Ising model on the centred rectangular lattice, with J₁, J₂, J₃, J₅, J₆ and h

The infinite centred rectangular lattice consists of the integer points (x, y) with x + y even, with metric R² = x² + 2y². Each site has a spin σ = ±1, and H = Σ J σᵢσⱼ − Σ h σᵢ, counting each pair once, with couplings labelled by symmetry class.

class | R² | example | pairs per site
1 | 3 | (0,0) to (1,1) | 2
2 | 4 | (0,0) to (2,0) | 1
3 | 8 | (0,0) to (0,2) | 1
5 | 12 | (0,0) to (2,2) | 2
6 | 16 | (0,0) to (4,0) | 1

Bound the ground-state energy per site, E₀, for (J₁, J₂, J₃, J₅, J₆, h) = (3, −1, −1, 1, 1, 1), (4, 1, 1, −1, −1, 18), (5, 3, −1, 3, −4, 19) and (3, 2, 1, 1, −1, 20).

With spatial averages M = ⟨σ⟩ and C = ⟨σᵢσⱼ⟩, the energy per site is E = 2J₁C₁ + J₂C₂ + J₃C₃ + 2J₅C₅ + J₆C₆ − hM. An inequality that holds in every state of a small cluster can be averaged over all the cluster's symmetry images. That makes it a linear constraint on these moments in any configuration, periodic or not. Below, a, b, c, … are the values on a cluster's sites, in order, and brackets give the classes of their pairs. Each step adds a constraint that the last optimum violates, and minimizes E again. The steps were picked from a wider search, with the final certificate known.

For (3, −1, −1, 1, 1, 1), E = −M + 6C₁ − C₂ − C₃ + 2C₅ + C₆. Term by term, E ≥ −12 at the moments (M, C₁, C₂, C₃, C₅, C₆) = (1, −1, 1, 1, −1, −1).
On the pair a (0,0), b (4,0) [in class 6], L₁ = ⟨(1−a)(1−b)⟩ = 1 − 2M + C₆ ≥ 0. It was −2 at the last optimum; now linear programming gives E ≥ −11 at (0, −1, 1, 1, −1, −1).
On the straight row a (0,0), b (1,1), c (2,2) [ab, bc in class 1; ac in 5], ⟨(a+b+c)²⟩ = 3 + 4C₁ + 2C₅ ≥ 1, as the sum is odd, so L₂ = 1 + 2C₁ + C₅ ≥ 0. It was −2; now E ≥ −7 at (0, −1, 1, 1, 1, −1).
On (−2,0), (0,0), (2,0) [ab, bc in 2; ac in 6], (a−b+c)² ≥ 1 gives L₃ = 1 − 2C₂ + C₆ ≥ 0. It was −2; now E ≥ −6 at (1, −1, 1, 1, 1, 1).
On (0,0), (1,1) [in class 1], L₄ = ⟨(1−a)(1−b)⟩ = 1 − 2M + C₁ ≥ 0. It was −2, but (0, −1, 0, 1, 1, −1) still reaches −6.
On (0,0), (2,0), (0,2) [ab in 2; ac in 3; bc in 5], (a+b−c)² ≥ 1 gives L₅ = 1 + C₂ − C₃ − C₅ ≥ 0. It was −1; now E ≥ −26/5 at (1/5, −3/5, 1/5, 1, 1/5, −3/5).
The certificate is E + 26/5 = (1/10)L₁ + (14/5)L₂ + (9/10)L₃ + (2/5)L₄ + (4/5)L₅ + (1/5)(1 − C₃), in which no term is negative. From above, a search of periodic cells suggests σ = −1 only where x ≡ 0, 2 mod 5 (5-site cell). Per cell 8 of 10, 2 of 5, 0 of 5, 4 of 10 and 4 of 5 pairs are antiparallel, which matches the optimum, so E₀ = −26/5.
Relative to the ordering energy (a uniformly random configuration’s energy minus this one’s), 26/5, the gap went 131%, 112%, 35%, 15%, 15%, 0, and dropping one constraint reopens it to 0.96% (L₁), 92% (L₂), 35% (L₃), 15% (L₄) or 15% (L₅). For general couplings the multipliers are (4J₂ + 8J₅ + 8J₆ + h − 4J₁)/10 on L₁, (4J₁ + J₂ + 2J₅ + 2J₆ − h)/5 on L₂, (4J₁ − 4J₂ − 8J₅ + 2J₆ − h)/10 on L₃, (2J₁ − 2J₂ − 4J₅ − 4J₆ + 2h)/5 on L₄, (4J₁ + J₂ − 8J₅ + 2J₆ − h)/5 on L₅ and (8J₅ + h − 4J₁ − J₂ − 5J₃ − 2J₆)/5 on (1 − C₃). Varying h alone, the proof holds for 0 ≤ h ≤ 5.

For (4, 1, 1, −1, −1, 18), E = −18M + 8C₁ + C₂ + C₃ − 2C₅ − C₆. With L₁ to L₅, E ≥ −15 at (1, 1, −1, −1, 1, 1).
On (0,0), (0,2) [in class 3], L₆ = ⟨(1−a)(1−b)⟩ = 1 − 2M + C₃ ≥ 0. It was −2; now E ≥ −13 at (0, −1, −1, −1, 1, 1).
On (0,0), (2,0), (1,1) [ac, bc in 1; ab in 2], (a+b+c)² ≥ 1 gives L₇ = 1 + 2C₁ + C₂ ≥ 0. It was −2; now E ≥ −37/3 at (1/3, −1/3, −1/3, −1/3, 1, 1).
On the rhombus a (1,−1), b (0,0), c (2,0), d (1,1) [ab, ac, bd, cd in 1; bc in 2; ad in 3], ⟨(a+b+c+d−1)²⟩ = 5 − 8M + 8C₁ + 2C₂ + 2C₃ ≥ 1, so L₈ = 2 − 4M + 4C₁ + C₂ + C₃ ≥ 0. It was −4/3; now E ≥ −12 at (1/2, 0, 0, 0, 1, 1).
The certificate is E + 12 = 7L₄ + (3/4)L₅ + (3/2)L₆ + (1/4)L₈ + (5/4)(1 − C₅) + (1 − C₆). Take σ = −1 only at (0,0), with periods (2,2), (2,−2) (4-site cell). Per cell 4 of 8, 2 of 4, 2 of 4, 0 of 8 and 0 of 4 pairs are antiparallel, which matches the optimum, so E₀ = −12.
Relative to the ordering energy, 12, the gap went 25%, 8.3%, 2.8%, 0, and dropping one constraint reopens it to 58% (L₄), 8.3% (L₅), 25% (L₆) or 2.8% (L₈). As C₃ = −L₄ − (1/4)L₅ + (1/2)L₆ + (1/4)L₈ + (1/4)(1 − C₅), any configuration within ε of E₀ has −(1/3)ε ≤ C₃ ≤ ε.

For (5, 3, −1, 3, −4, 19), E = −19M + 10C₁ + 3C₂ − C₃ + 6C₅ − 4C₆. With L₁ to L₈, E ≥ −47/2 at (1/2, 0, −1, 1, −1, 1).
On (0,0), (2,2) [in class 5], L₉ = ⟨(1−a)(1−b)⟩ = 1 − 2M + C₅ ≥ 0. It was −1; now E ≥ −53/3 at (1/3, −1/3, −1/3, 1, −1/3, 1).
On a (−1,−1), b (−2,0), c (0,0), d (2,0), e (1,1) [ab, ac, ce, de in 1; bc, cd in 2; ad, be in a further class 4, with R² = 11; ae in 5; bd in 6], ⟨(2a+2b+c−d+e−2)²⟩ = 15 − 20M + 12C₁ + 2C₂ + 4C₅ − 4C₆ ≥ 1, so L₁₀ = 7 − 10M + 6C₁ + C₂ + 2C₅ − 2C₆ ≥ 0. It was −4/3; now E ≥ −81/5 at (1/5, −1/5, −3/5, 1, −3/5, 1).
On the sites of L₁₀, ⟨(2a+2b+2c−d+e−1)²⟩ = 15 − 12M + 18C₁ + 4C₂ + 4C₅ − 4C₆ ≥ 1, so L₁₁ = 7 − 6M + 9C₁ + 2C₂ + 2C₅ − 2C₆ ≥ 0. It was −2/5; now E ≥ −191/12 at (1/4, −1/6, −1/2, 1, −1/2, 1).
On a (1,−1), b (0,0), c (2,0), d (−1,1), e (3,1), add these lines, whose means follow the arrows:
  −(d + e) − 2(a + b + c) → −8M
  2(ab + ac + bd + ce) → 8C₁
  2bc → 2C₂
  ad + ae → 2C₅
  −2de → −2C₆
Over 2⁵ states the least sum is −6, so L₁₂ = 3 − 4M + 4C₁ + C₂ + C₅ − C₆ ≥ 0. It was −2/3; now E ≥ −29/2 at (1/2, 0, 0, 1, 0, 1).
The certificate is E + 29/2 = (1/2)L₄ + (5/8)L₅ + (17/4)L₉ + (19/8)L₁₂ + (3/8)(1 − C₃) + (13/8)(1 − C₆). Take σ = −1 only where x ≡ 0 mod 4 (4-site cell). Per cell 4 of 8, 2 of 4, 0 of 4, 4 of 8 and 0 of 4 pairs are antiparallel, which matches the optimum, so E₀ = −29/2.
Relative to the ordering energy, 29/2, the gap went 62%, 22%, 12%, 9.8%, 0, and dropping one constraint reopens it to 5.7% (L₅), 32% (L₉) or 9.8% (L₁₂). Dropping just L₄ costs nothing. The simpler choice of σ = −1 only where x ≡ 0 mod 3 (3-site cell) has moments (1/3, −1/3, −1/3, 1, −1/3, −1/3), so the certificate's nonzero term is 1 − C₆ = 4/3, and it lies (13/8)·(4/3) = 13/6 above the lower bound.

For (3, 2, 1, 1, −1, 20), E = −20M + 6C₁ + 2C₂ + C₃ + 2C₅ − C₆. With L₁ to L₁₂, E ≥ −62/5 at (3/5, 1/5, −3/5, 1/5, 1/5, 1).
On (0,0), (2,0) [in class 2], L₁₃ = ⟨(1−a)(1−b)⟩ = 1 − 2M + C₂ ≥ 0. It was −4/5; now E ≥ −11 at (1/2, 0, 0, 0, 0, 1).
On a (0,0), b (2,0), c (1,1), d (0,2), e (2,2) [ac, bc, cd, ce in 1; ab, de in 2; ad, be in 3; ae, bd in 5], ⟨(a+b+c+d+e−2)²⟩ = 9 − 20M + 8C₁ + 4C₂ + 4C₃ + 4C₅ ≥ 1, so L₁₄ = 2 − 5M + 2C₁ + C₂ + C₃ + C₅ ≥ 0. It was −1/2; now E ≥ −54/5 at (3/5, 1/5, 1/5, 1/5, 1/5, 1).
On a (0,0), b (2,0), c (−1,1), d (1,1), e (3,1), f (0,2), g (2,2), add:
  −3(c + e) − 6(a + b + d + f + g) → −36M
  2(ac + ad + bd + be + cf + df + dg + eg) → 16C₁
  2(ab + fg) + cd + de → 6C₂
  2(af + bg) → 4C₃
  2(ag + bf) → 4C₅
  −2ce → −2C₆
Over 2⁷ states the least sum is −16, so L₁₅ = 8 − 18M + 8C₁ + 3C₂ + 2C₃ + 2C₅ − C₆ ≥ 0. It was −4/5; now E ≥ −32/3 at (2/3, 1/3, 1/3, 1/3, 1/3, 1).
The certificate is E + 32/3 = (14/3)L₄ + (2/3)L₆ + (5/3)L₉ + (3/2)L₁₃ + (1/6)L₁₅ + (5/6)(1 − C₆). Take σ = −1 only where 3x − y ≡ 0 mod 12 (6-site cell). Per cell 4 of 12, 2 of 6, 2 of 6, 4 of 12 and 0 of 6 pairs are antiparallel, which matches the optimum, so E₀ = −32/3.
Relative to the ordering energy, 32/3, the gap went 16%, 3.1%, 1.3%, 0, and dropping one constraint reopens it to 22% (L₄), 13% (L₆), 31% (L₉), 6.3% (L₁₃) or 1.3% (L₁₅). For general couplings the multipliers are (2h − 2J₁ − 4J₂ − 4J₃ − 8J₅)/3 on L₄, (4J₃ + h − 4J₁ − 2J₂ − 4J₅)/6 on L₆, (8J₅ + h − 4J₁ − 2J₂ − 2J₃)/6 on L₉, (2J₂ + h − 4J₁ − 2J₃ − 4J₅)/4 on L₁₃, (4J₁ + 2J₂ + 2J₃ + 4J₅ − h)/12 on L₁₅ and (h − 4J₁ − 2J₂ − 2J₃ − 4J₅ − 12J₆)/12 on (1 − C₆). Varying J₃ alone, the proof holds for 0 ≤ J₃ ≤ 4. Below 0 the structure is beaten by σ = −1 only where x ≡ 0 mod 4 (4-site cell), with moments (1/2, 0, 0, 1, 0, 1). Above 4 it is beaten by σ = −1 only where y ≡ 0 mod 3 (3-site cell), with moments (1/3, −1/3, 1, −1/3, −1/3, 1).

The searches whose results were kept took 0.5 s.